The best order of 7 unequal line charges on a ring

7 classical particles move on a circle of radius 1: 3 of kind A (charge q = 2), 2 of kind B (charge q = 3), 1 of kind C (charge q = 4) and 1 of kind D (charge q = 9). A pair at chord distance r adds −qq′ ln r. Find the order in the ground state, and enclose its energy E₀.

Bounds, including the cost of other orders, are rounded outwards (lower ones down, upper ones up), and the closest rival's energy down and its slack up. Percentages come from the printed bounds.

Clusters first. Each pair is best off diametrically opposite, which gives AA 3 × (−2.7726), AB 6 × (−4.1589), AC 3 × (−5.5452), AD 3 × (−12.4766), BB 1 × (−6.2383), BC 2 × (−8.3178), BD 2 × (−18.715), CD 1 × (−24.9533). So E₀ ≥ −172.60. The sum of a triple's three such pair energies has the minimum (certified as below) AAA −6.592 (×1), AAB −8.859 (×6), AAC −11.229 (×3), AAD −23.796 (×3), ABB −11.631 (×3), ABC −14.535 (×6), ABD −30.016 (×6), ACD −36.441 (×3), BBC −18.201 (×1), BBD −36.343 (×1), BCD −42.941 (×2). Each pair lies in 5 triples, and dividing the total by 5 gives E₀ ≥ −143.36. The 35 clusters of 4, divided by 10, give −124.48. The 21 clusters of 5, divided by 10, give −110.87.

In a fixed cyclic order a pair's angle θ stays between 0 and 2π, and with r = 2 sin(θ/2) its energy has a second derivative of at least (1/4)qq′. Under shifts δ with Σqδ = 0, the pairs' Taylor terms ½ × (1/4)qq′(δ − δ′)² add up to (25/8)Σqδ², as Σq = 25. So trial angles with net torques G (per radian) bound their whole order by E ≥ E_trial − Σ (2/25)G²/q. Take AACBBAD at 0, 33.7, 78.5, 129.9, 175.4, 215.6, 288 degrees. For each later particle, a row gives the distance, the pair energy and the torque on that particle, each calculated from the angles.
A₁ | 0.5797, 2.18074215, 6.6035 | 1.2654, −1.8831736, 4.8958 | 1.8119, −3.56618086, 1.4021 | 1.9984, −4.15404751, 0.1205 | 1.9043, −2.57637138, −0.6421 | 1.1756, −2.91156418, −12.3874
A₂ | 0.7621, 2.1729922, 9.7047 | 1.4886, −2.38710956, 2.6917 | 1.8893, −3.81732092, 1.0418 | 1.9997, −2.77203886, −0.0332 | 1.5941, −8.39373085, −6.819
C₃ | 0.8673, 1.70819271, 12.4671 | 1.4968, −4.83958822, 5.3177 | 1.8615, −4.97094957, 1.5716 | 1.9341, −23.74696449, −4.739
B₄ | 0.7734, 2.31237498, 10.7313 | 1.3602, −1.84562591, 3.234 | 1.9636, −18.21886347, 2.6119
B₅ | 0.6873, 2.24973714, 8.1979 | 1.6639, −13.74756838, 9.0034
A₆ | 1.1812, −2.99772841, 12.2969
particle | G | slack
A₁ | 0.0076 | 2.3×10⁻⁶
A₂ | 0.0175 | 1.2×10⁻⁵
C₃ | −0.0169 | 5.7×10⁻⁶
B₄ | −0.0163 | 7.1×10⁻⁶
B₅ | 0.01 | 2.7×10⁻⁶
A₆ | 0.0313 | 3.9×10⁻⁵
D₇ | −0.0332 | 9.8×10⁻⁶
The rows' pair energies sum to −12.91059538 − 15.19720799 − 31.84930957 − 17.7521144 − 11.49783124 − 2.99772841. The minimum for AACBBAD is therefore in [−92.204866, −92.204786].

trial for AACBBAD | lower | upper | gap/(Σ_pairs qq′)
equal spacing | −100 | −87 | 5.2%
equilibrium rounded to 5° | −92.28 | −92.15 | 0.052%
equilibrium rounded to 1° | −92.219 | −92.199 | 0.0080%
equilibrium rounded to 0.1° | −92.204866 | −92.204786 | 3.2×10⁻⁵%
Here Σ_pairs qq′ = 249. Measured from the final upper bound, the cluster bounds leave 32%, 21%, 13% and 7.5%.

The closest rival, ABACBAD, taken at 0, 40, 78.8, 123.2, 174.9, 215.3, 287.7, has the torques −0.0178, 0.0284, −0.0231, 0.0327, −0.0405, −0.0025, 0.0228, so it can't go below its energy less its slack, −92.19800 − 0.00013 = −92.19813. Certifying all 30 orders (up to rotation and reflection) at their equilibria, in interval arithmetic, took 0.04 s. The table has the lowest 14 and the highest two.
rank | order | spacings, each to the nearest degree | E, at least
1 | AACBBAD | 34, 45, 51, 46, 40, 72, 72 | −92.204817
2 | ABACBAD | 40, 39, 44, 52, 40, 72, 72 | −92.19804
3 | AABCBAD | 33, 39, 51, 52, 40, 72, 72 | −92.1933
4 | ABBACAD | 40, 45, 39, 45, 46, 73, 72 | −92.1799
5 | AABBCAD | 33, 39, 45, 52, 47, 73, 72 | −92.1740
6 | ABABCAD | 40, 38, 38, 51, 47, 73, 72 | −92.1665
7 | ABACABD | 40, 39, 44, 45, 40, 80, 72 | −92.1405
8 | AABCABD | 33, 39, 51, 45, 40, 80, 72 | −92.1367
9 | AACBABD | 34, 45, 51, 39, 40, 80, 72 | −92.1361
10 | AACABBD | 34, 45, 44, 39, 46, 80, 72 | −92.1344
11 | AABDABC | 32, 39, 80, 72, 40, 52, 44 | −92.1166
12 | AAACBBD | 33, 32, 44, 52, 47, 80, 72 | −92.1122
13 | ABABDAC | 38, 38, 39, 80, 73, 46, 45 | −92.1075
14 | AABACBD | 33, 38, 38, 44, 53, 81, 72 | −92.101
29 | AAABBDC | 32, 31, 38, 46, 80, 87, 45 | −91.898
30 | AAABCDB | 32, 31, 38, 52, 88, 80, 39 | −91.886
The first equilibrium's energy is at most −92.204816. So −92.204817 ≤ E₀ ≤ −92.204816, and the ground state is AACBBAD. Any inequivalent order costs at least 0.0067 more, about 0.0027% of Σ_pairs qq′.